Certifying the spin gap of a square antiprism in the Hubbard model

The eight sites have one orbital each, and the 16 bonds are 1–2–…–8, 1–3, 1–7, 1–8, 2–4, 2–8, 3–5, 4–6, 5–7 and 6–8. The Hamiltonian is H = −t Σ hᵢⱼ + U Σ nᵢ↑nᵢ↓, where hᵢⱼ = Σσ (c†ᵢσ cⱼσ + h.c.) hops along a bond. Here t = 1 and U = 6, so energies are in units of t.

For eight electrons in this finite lattice model, E(S) is the lowest energy with total spin S. Which spin lies lowest, and by how much?

Bounds are rounded outwards (lower ones down, upper ones up). Gaps and percentages come from the rounded numbers.

The one-electron levels are −4, −1.414 (twice), 0, 1.414 (twice) and 2 (twice), so eight free electrons close a shell below a gap of 1.414. The odd ring on sites 4, 5 and 6 puts the graph outside Lieb's theorem. The table has the first four of the five possible spins.

S | multiplets | free electrons | E(S) ≤ (numerical eigenvector)
0 | 1,764 | −13.66 | −4.977
1 | 2,352 | −12.24 | −4.306
2 | 720 | −9.41 | −3.438
3 | 63 | −6.00 | −2.114

The trial states suggest Δ = E(1) − E(0) ≈ 0.671, but a positive lower bound on Δ needs a lower bound on E(1) above −4.977. We minimize ⟨H⟩ over moments for which ⟨A†B⟩ is a positive semidefinite matrix, and verify the dual solution in interval arithmetic. The sector enters as ⟨A†Z⟩ = 0 for Z = Σnᵢ − 8 and the total Sᶻ − S and S⁺, which annihilate a multiplet's top state. Moments are averaged over the 16 permutations of the sites that preserve H. Rung 0 draws A and B from 1, cᵢσ, nᵢ, nᵢ↑nᵢ↓, cᵢ↑cᵢ↓ and the spins Sᵢ, and each later rung adds a family, all together with adjoints, spin-rotated images and i ↔ j.

rung | added | moments | seconds | E(0) ≥ | E(1) ≥ | Δ ≥ | Δ ≤
0 | – | 26 and 43 | 0.1 | −13.657 | −12.243 | −7.266 | 9.351
1 | nᵢ↓cᵢ↑ on the 8 sites | 34 and 59 | 0.1 | −6.911 | −6.241 | −1.264 | 2.605
2 | Sᶻᵢcⱼ↑ + S⁻ᵢcⱼ↓ on the 16 bonds | 91 and 181 | 0.4 | −5.649 | −5.173 | −0.196 | 1.343
3 | Sᶻᵢcₖ↑ + S⁻ᵢcₖ↓ on the 12 pairs i, k two bonds apart | 154 and 329 | 0.9 | −5.431 | −4.981 | −0.004 | 1.125
4 | c†ᵢσ cⱼσ′ and cᵢσ cⱼσ′ on the 16 bonds | 211 and 466 | 1.2 | −5.430 | −4.961 | 0.016 | 1.124
5 | nᵢcⱼ↑ on the 16 bonds | 303 and 670 | 2.9 | −5.423 | −4.944 | 0.033 | 1.117
6 | Sᶻᵢ(nⱼ↓ − ½)cⱼ↑ + S⁻ᵢ(nⱼ↑ − ½)cⱼ↓ on the 16 bonds | 466 and 998 | 6.3 | −5.250 | −4.815 | 0.162 | 0.944
7 | S⁺ᵢcⱼ↓ on the 16 bonds | 466 and 1308 | 18 | −5.250 | −4.745 | 0.232 | 0.944

Rung 4 is the first to prove Δ > 0, and the last bracket is 106% as wide as the expected gap. For the other spins, rung 2 without the condition on S⁺ gives E(S) ≥ −4.152 for all S ≥ 2. So the ground state is a singlet, and these bounds put every other spin at least 0.232 higher. Here the sectors are small enough for verified Cholesky factorizations of H − E. With the numerical eigenvectors they give −4.9775 ≤ E(0) ≤ −4.9774 and −4.3061 ≤ E(1) ≤ −4.3060, so 0.6713 ≤ Δ ≤ 0.6715. The differences of each rung's two lower bounds, 0.670, 0.476, 0.450, 0.469, 0.479, 0.435 and 0.505 from rung 1 on, are only estimates. At rung 7, a rotation-invariant mixture with only ⟨S²⟩ ≥ 2 has 466 moments and gives E(1) ≥ −5.020, a loss of 0.275. Keeping Sᶻ = 1 but dropping the condition on S⁺ gives −4.751, a loss of 0.006.

Some uncertified moments at rung 7, beside the symmetry-averaged trial states', are:

moment | S = 0, optimum | S = 0, trial | S = 1, optimum | S = 1, trial
⟨Sᶻ₁⟩ | 0.000 | 0.000 | 0.125 | 0.125
⟨h₁₂⟩ | 0.543 | 0.545 | 0.505 | 0.533
⟨h₁₃⟩ | 0.724 | 0.724 | 0.606 | 0.532
electrons per orbital at −1.414 | 1.677 | 1.690 | 1.569 | 1.599
electrons per orbital at 0.000 | 1.576 | 1.605 | 1.247 | 1.003
electrons per orbital at 1.414 | 0.340 | 0.315 | 0.557 | 0.658
electrons per orbital at 2.000 | 0.267 | 0.274 | 0.332 | 0.339

For other values of U the first rungs give these lower bounds on Δ.

U | E(0) ≤ | E(1) ≤ | difference | rung 1 | rung 2 | rung 3 | rung 4 | rung 5 | rung 6 | rung 7
−8 | −36.354 | −31.490 | 4.864 | 2.941 | 3.151 | 3.417 | 3.463 | 3.671 | 3.725 | 3.885
−2 | −18.067 | −16.315 | 1.752 | 1.208 | 1.313 | 1.378 | 1.454 | 1.545 | 1.567 | 1.605
1 | −11.752 | −10.451 | 1.301 | 1.082 | 1.201 | 1.228 | 1.243 | 1.255 | 1.262 | 1.276
2 | −10.032 | −8.832 | 1.200 | 0.577 | 0.908 | 0.988 | 1.007 | 1.031 | 1.064 | 1.103
4 | −7.123 | −6.146 | 0.977 | −0.471 | 0.305 | 0.463 | 0.480 | 0.504 | 0.590 | 0.663
8 | −3.651 | −3.252 | 0.399 | −1.584 | −0.402 | −0.211 | −0.192 | −0.180 | −0.014 | 0.024
16 | −1.936 | −1.734 | 0.202 | −1.097 | −0.121 | 0.002 | 0.008 | 0.013 | 0.108 | 0.113